Temple's inequality by Wick ordering in two dimensions

(a) A particle in two dimensions has H = −∇² + V with V = x⁴/4 + y⁴/2 + xy²/4 + 4x² + xy/5 + 4y² (ħ²/2m = 1). E₀ is its lowest energy. Enclose E₀ from the mean and variance of H in a Gaussian.
(b) As in (a), with V = x⁴ + y⁴/2 + xy²/4 + 4x² + xy/5 + 4y².
(c) As in (a), with V = 2x⁴ + y⁴/2 + xy²/4 + 4x² + xy/5 + 4y².

Bounds are rounded outwards (lower ones down, upper ones up), and energy variances are rounded up. Gaps and percentages come from the rounded numbers as printed.

(a) The ground state is unchanged by every reversal of coordinates that keeps V; let E₁ be the next such level. With V₀ = 4x² + 4y²,
  V − V₀ = (1/4)(x² − y²)² + (1/4)(y² − 1/2)² + (1/2)(xy + y/4 + 1/5)² + (7/32)(y − 4/35)² − 239/2800
V₀'s first such excited state is the one that grows as x times its Gaussian, at 2 + 2 + 4 = 8, so E₁ ≥ 8 − 239/2800 > 79/10 = ρ. If E₁ ≥ ρ, then (H − E₀)(H − ρ) ≥ 0, so a state of mean energy η < ρ and variance σ² gives Temple's bounds η − σ²/(ρ − η) ≤ E₀ ≤ η.

If a Gaussian φ² gives x the variance α, the Wick powers :x²: = x² − α, :x³: = x³ − 3αx and :x⁴: = x⁴ − 6αx² + 3α² are orthogonal, with ⟨(:xⁿ:)²⟩ = n!αⁿ. Mixed powers are their products. In them, the constant term of Hφ/φ is η and the rest gives σ².

Take φ = e^(−x² − y²), with variances (1/4, 1/4). Then
  Hφ/φ = x⁴/4 + y⁴/2 + xy²/4 + xy/5 + 4
    = (1/4):x⁴: + (1/2):y⁴: + (1/4):xy²: + (3/8):x²: + (1/5):xy: + (3/4):y²: + (1/16):x: + 265/64
  σ² = (1/4)²(3/32) + (1/2)²(3/32) + (1/4)²(1/32) + (3/8)²(1/8) + (1/5)²(1/16) + (3/4)²(1/8) + (1/16)²(1/4) ≤ 0.123
with 57% of that from :y²:. So η = 265/64 and E₀ ≥ 265/64 − 0.123/(79/10 − 265/64) > 4.107.

So 4.107 ≤ E₀ ≤ 4.141, a gap of 0.82% of the zero-point energy. Numerically (uncertified) E₀ ≈ 4.1294. On the same scale the lower bound misses it by 0.54%, and the upper by 0.28%.

(b) With V₀ = 4x² + 4y²,
  V − V₀ = (x² − y²/4 − 1/4)² + (7/16)(y² + 2x/7 − 1/7)² + (1/2)(xy + 1/5)² + (13/28)(x + 1/26)² − 479/5200
V₀'s first such excited state is the one that grows as x times its Gaussian, at 2 + 2 + 4 = 8, so E₁ ≥ 8 − 479/5200 > 79/10 = ρ.

Take φ = e^(−5x²/4 − y²), with variances (1/5, 1/4). Then
  Hφ/φ = x⁴ + y⁴/2 + xy²/4 − 9x²/4 + xy/5 + 9/2
    = :x⁴: + (1/2):y⁴: + (1/4):xy²: − (21/20):x²: + (1/5):xy: + (3/4):y²: + (1/16):x: + 3411/800
  σ² = (24/625) + (1/2)²(3/32) + (1/4)²(1/40) + (21/20)²(2/25) + (1/5)²(1/20) + (3/4)²(1/8) + (1/16)²(1/5) ≤ 0.225
with 39% of that from :x²:. So η = 3411/800 and E₀ ≥ 3411/800 − 0.225/(79/10 − 3411/800) > 4.2018.

Take φ = e^(−7x²/6 − 9y²/8), with variances (3/14, 2/9). Then
  Hφ/φ = x⁴ + y⁴/2 + xy²/4 − 13x²/9 + xy/5 − 17y²/16 + 55/12
    = :x⁴: + (1/2):y⁴: + (1/4):xy²: − (10/63):x²: + (1/5):xy: − (19/48):y²: + (1/18):x: + 44977/10584
  σ² = (243/4802) + (1/2)²(128/2187) + (1/4)²(4/189) + (10/63)²(9/98) + (1/5)²(1/21) + (19/48)²(8/81) + (1/18)²(3/14) ≤ 0.087
with 58% of that from :x⁴:. So η = 44977/10584 and E₀ ≥ 44977/10584 − 0.087/(79/10 − 44977/10584) > 4.2256.

So 4.2256 ≤ E₀ ≤ 4.2496, a gap of 0.57% of the zero-point energy. Numerically (uncertified) E₀ ≈ 4.24373. On the same scale the lower bounds 4.2018 and 4.2256 miss it by 0.99% and 0.43%, and the upper bounds 4.2638 and 4.2496 by 0.47% and 0.14%.

(c) With V₀ = 4x² + 4y²,
  V − V₀ = 2(x² − y²/4 − 1/4)² + (3/8)(y² + x/3 − 1/3)² + (xy + 1/10)² + (23/24)(x + 1/23)² − 821/4600
V₀'s first such excited state is the one that grows as x times its Gaussian, at 2 + 2 + 4 = 8, so E₁ ≥ 8 − 821/4600 > 39/5 = ρ.

Take φ = e^(−3x²/2 − y²), with variances (1/6, 1/4). Then
  Hφ/φ = 2x⁴ + y⁴/2 + xy²/4 − 5x² + xy/5 + 5
    = 2:x⁴: + (1/2):y⁴: + (1/4):xy²: − 3:x²: + (1/5):xy: + (3/4):y²: + (1/16):x: + 425/96
  σ² = 2²(1/54) + (1/2)²(3/32) + (1/4)²(1/48) + 3²(1/18) + (1/5)²(1/24) + (3/4)²(1/8) + (1/16)²(1/6) ≤ 0.672
with 74% of that from :x²:. So η = 425/96 and E₀ ≥ 425/96 − 0.672/(39/5 − 425/96) > 4.227.

Take φ = e^(−5x²/4 − 9y²/8), with variances (1/5, 2/9). Then
  Hφ/φ = 2x⁴ + y⁴/2 + xy²/4 − 9x²/4 + xy/5 − 17y²/16 + 19/4
    = 2:x⁴: + (1/2):y⁴: + (1/4):xy²: + (3/20):x²: + (1/5):xy: − (19/48):y²: + (1/18):x: + 23641/5400
  σ² = 2²(24/625) + (1/2)²(128/2187) + (1/4)²(8/405) + (3/20)²(2/25) + (1/5)²(2/45) + (19/48)²(8/81) + (1/18)²(1/5) ≤ 0.19
with 81% of that from :x⁴:. So η = 23641/5400 and E₀ ≥ 23641/5400 − 0.19/(39/5 − 23641/5400) > 4.322.

So 4.322 ≤ E₀ ≤ 4.378, a gap of 1.3% of the zero-point energy. Numerically (uncertified) E₀ ≈ 4.3688. On the same scale the lower bounds 4.227 and 4.322 miss it by 3.2% and 1.1%, and the upper bounds 4.428 and 4.378 by 1.4% and 0.21%.